Ground-state phase diagram of the Ising model on the simple cubic lattice

The infinite simple cubic lattice consists of the integer points (x, y, z), with metric R² = x² + y² + z². Each site has a spin σ = ±1, and H = Σ J σᵢσⱼ, counting each pair once, with couplings labelled by symmetry class.

class | R² | example | pairs per site
1 | 1 | (0,0,0) to (1,0,0) | 3
2 | 2 | (0,0,0) to (1,1,0) | 6
3 | 3 | (0,0,0) to (1,1,1) | 4

Bound the ground-state energy per site, E₀, for all real J₁, J₂ and J₃.

With spatial averages C = ⟨σᵢσⱼ⟩, the energy per site is E = 3J₁C₁ + 6J₂C₂ + 4J₃C₃. An inequality that holds in every state of a small cluster can be averaged over all the cluster's symmetry images. That makes it a linear constraint on these moments in any configuration, periodic or not. Below, a, b, c, … are the values on a cluster's sites, in order, and brackets give the classes of their pairs.

On the right triangle a (0,0,0), b (1,1,0), c (0,0,1) [ac in class 1; ab in 2; bc in 3], ⟨(b+c−a)²⟩ = 3 − 2C₁ − 2C₂ + 2C₃ ≥ 1, as the sum is odd, so L₁ = 1 − C₁ − C₂ + C₃ ≥ 0.
On the sites of L₁, (a−b+c)² ≥ 1 gives L₂ = 1 + C₁ − C₂ − C₃ ≥ 0.
On the 7-site cluster a (0,0,0), b (1,0,0), c (0,1,0), d (1,1,0), e (0,0,1), f (1,0,1), g (0,1,1) [ab, ac, ae, bd, bf, cd, cg, ef, eg in 1; ad, af, ag, bc, be, ce, df, dg, fg in 2; bg, cf, de in 3], ⟨(a−b−c+d−e+f+g)²⟩ = 7 − 18C₁ + 18C₂ − 6C₃ ≥ 1, so L₃ = 1 − 3C₁ + 3C₂ − C₃ ≥ 0.
On the sites of L₃, ⟨(a+b+c+d+e+f+g)²⟩ = 7 + 18C₁ + 18C₂ + 6C₃ ≥ 1, so L₄ = 1 + 3C₁ + 3C₂ + C₃ ≥ 0.

These enclose a polytope with 4 vertices. As E is linear, its least value at a vertex bounds E₀ from below.

vertex | k with Lₖ = 0 | C₁ | C₂ | C₃ | E
I | 1, 2, 3 | 1 | 1 | 1 | 3J₁ + 6J₂ + 4J₃
II | 1, 3, 4 | 1/3 | −1/3 | −1 | J₁ − 2J₂ − 4J₃
III | 2, 3, 4 | −1/3 | −1/3 | 1 | 4J₃ − J₁ − 2J₂
IV | 1, 2, 4 | −1 | 1 | −1 | 6J₂ − 3J₁ − 4J₃

Periodic structures realize these:
I: σ = +1 everywhere.
II: σ = −1 only where z ≡ 0 mod 2 (2-site cell).
III: σ = −1 only where y + z ≡ 0 mod 2 (2-site cell).
IV: σ = −1 only where x + y + z ≡ 0 mod 2 (2-site cell, rock-salt order).

As all 4 are realized, the bound is always exact. A realized vertex is a ground state wherever no adjacent vertex (in brackets) is lower:
I: J₁ + 4J₂ + 4J₃ ≤ 0 (II), J₁ + 2J₂ ≤ 0 (III), 3J₁ + 4J₃ ≤ 0 (IV).
II: J₁ + 4J₂ + 4J₃ ≥ 0 (I), 4J₃ ≥ J₁ (III), 2J₂ ≥ J₁ (IV).
III: J₁ + 2J₂ ≥ 0 (I), J₁ ≥ 4J₃ (II), 4J₂ ≥ J₁ + 4J₃ (IV).
IV: 3J₁ + 4J₃ ≥ 0 (I), J₁ ≥ 2J₂ (II), J₁ + 4J₃ ≥ 4J₂ (III).

The last table starts from the box in which each moment has its own range, and admits the Lₖ by cluster size. It counts the region's vertices and those that a structure realizes. The searches whose results were kept took 0.02 s, with candidate clusters and inequalities already listed.

inequalities | vertices | realized | relative volume
none | 8 | 2 | 6.75
up to 3 sites | 6 | 2 | 4.50
up to 7 sites | 4 | 4 | 1.00